Bounds on the charge dispersion of a superconducting island with Josephson energy 20 cos φ + 10 cos 3φ

A superconducting island has H = 4(n − g)² + V in units of its charging energy e²/2C, with V = 20 cos φ + 10 cos 3φ. The phase φ has period 2π, and n = −i d/dφ counts Cooper pairs, with no cut-off. The offset charge is g. V has a local minimum of −30.0 at φ = π; local minima of −1.92 at φ ≈ ±1.28; local maxima of 1.92 at φ ≈ ±1.86; a local maximum of 30.0 at φ = 0. Bound the charge dispersion, Δ, which is the ground energy at g = ½ minus that at g = 0.

Bounds, including derived ones, are rounded outwards (lower ones down, upper ones up). The relative width of Δ's interval comes from the printed numbers.

Gauging g away makes ψ periodic at g = 0 and antiperiodic at g = ½. Let E₀ be the lowest periodic level, and E₊ and E₋ the lowest even and odd antiperiodic ones, so that Δ = min(E₊, E₋) − E₀. In z = cos φ, V = 40z³ − 10z. Each of these states has the sign of a known function G, so μₜ = ∫zᵗ Gψ dφ are moments of a positive measure (Handy and Bessis). Write (H − E)Gh = GR, with primes for d/dz. Then ∫GRψ = 0 for h = zᵗ is their recursion, and their Hankel minors are nonnegative.
For E₀, with G = 1 and μ₀ = 1:
  R = (4z² − 4)h″ + 4zh′ + (40z³ − 10z − E)h
  40μₜ₊₃ − 10μₜ₊₁ + [4t² − E]μₜ − 4t(t − 1)μₜ₋₂ = 0
  μ₃ = 0.025E + 0.25μ₁
  μ₄ = −0.1μ₁ + 0.025Eμ₁ + 0.25μ₂
  μ₅ = (32 + E + 10μ₁ − 64μ₂ + 4Eμ₂)/160
  μ₂μ₄ − μ₃² = (−E² − 20Eμ₁ − 100μ₁² − 160μ₁μ₂ + 40Eμ₁μ₂ + 400μ₂²)/1600 ≥ 0
For E₊, with G = cos(φ/2) and μ₀ = 1:
  R = (4z² − 4)h″ + (8z − 4)h′ + (40z³ − 10z + 1 − E)h
  40μₜ₊₃ − 10μₜ₊₁ + [(2t + 1)² − E]μₜ − 4tμₜ₋₁ − 4t(t − 1)μₜ₋₂ = 0
  μ₃ = −0.025 + 0.025E + 0.25μ₁
  μ₄ = 0.1 − 0.225μ₁ + 0.025Eμ₁ + 0.25μ₂
  μ₅ = (31 + E + 42μ₁ − 100μ₂ + 4Eμ₂)/160
  μ₂μ₄ − μ₃² = (−1 + 2E − E² + 20μ₁ − 20Eμ₁ + 160μ₂ − 100μ₁² − 360μ₁μ₂ + 40Eμ₁μ₂ + 400μ₂²)/1600 ≥ 0
For E₋, with G = sin(φ/2) and μ₀ = 1:
  R = (4z² − 4)h″ + (8z + 4)h′ + (40z³ − 10z + 1 − E)h
  40μₜ₊₃ − 10μₜ₊₁ + [(2t + 1)² − E]μₜ + 4tμₜ₋₁ − 4t(t − 1)μₜ₋₂ = 0
  μ₃ = −0.025 + 0.025E + 0.25μ₁
  μ₄ = −0.1 − 0.225μ₁ + 0.025Eμ₁ + 0.25μ₂
  μ₅ = (31 + E − 22μ₁ − 100μ₂ + 4Eμ₂)/160
  μ₂μ₄ − μ₃² = (−1 + 2E − E² + 20μ₁ − 20Eμ₁ − 160μ₂ − 100μ₁² − 360μ₁μ₂ + 40Eμ₁μ₂ + 400μ₂²)/1600 ≥ 0

An h with R > 0 contradicts this, and so excludes E. For G = 1 and E = −16.4,
  h = z⁵ − 0.4z² + 0.7z + 0.1
  h′ = 5z⁴ − 0.8z + 0.7
  h″ = 20z³ − 0.8
  R = 40z⁸ − 10z⁶ + 100.4z⁵ + 28z⁴ − 72z³ − 19.96z² + 13.28z + 4.84
R is positive for −1 < z < 1, with minimum 0.15 at z ≈ −0.923. Here h changes sign at z ≈ −0.133. Kept only where h < 0, so that hR < 0, the test function is a trial state of energy below E, so E₀ < −16.4.
For G = sin(φ/2) and E = −18,
  h = −z⁵ + z² + 0.2z + 0.66
  h′ = −5z⁴ + 2z + 0.2
  h″ = −20z³ + 2
  R = −40z⁸ + 10z⁶ − 99z⁵ − 12z⁴ + 96.4z³ + 41z² + 6.8z + 5.34
R is positive for −1 < z < 1, with minimum 0.11 at z ≈ −0.751. As h > 0 too, the local energy E + R/h exceeds E, and E₋ > −18 (Barta).
The table has the best bounds found as more moments are used, each with an exactly checked h. Diagonalization guides the search for E.

moments up to | E₀ | E₊ | E₋ | Δ | seconds
z⁴ | [−28.1, 2.9] | [−23.3, 7.5] | [−27.3, 1.1] | ≤ 29.2 | 0.1
z⁶ | [−20.5, −10.6] | [−6.9, 6.5] | [−19.8, −13.8] | ≤ 6.7 | 0.1
z⁸ | [−18.0, −16.6] | [−0.5, 2.0] | [−17.72, −16.93] | ≤ 1.07 | 0.1
z¹⁰ | [−17.38, −17.24] | [0.94, 1.18] | [−17.348, −17.276] | ≤ 0.104 | 0.1
z¹² | [−17.3142, −17.3047] | [1.070, 1.092] | [−17.3118, −17.3071] | ≤ 0.0071 | 0.2
z¹⁶ | [−17.309429, −17.309406] | [1.082228, 1.082272] | [−17.3093048, −17.3092953] | [0.0001012, 0.0001337] | 0.3
z²⁰ | [−17.309418001, −17.309417977] | [1.082252083, 1.082252128] | [−17.309299774, −17.309299764] | [0.000118203, 0.000118237] | 0.4

The last interval for Δ has a width of 2.9×10⁻⁴ times its midpoint. At g = ½ the ground state is odd about φ = 0 in this gauge, and the first excitation energy lies in [18.391551847, 18.391551902].

The same method gives Δ as the capacitance is scaled, with V and the unit of energy kept. The factors 2 and 3 were not tried, as diagonalization gives too small a Δ there.

factor | Δ
0.5 | [0.0121513, 0.0121556]
1 | [0.000118203, 0.000118237]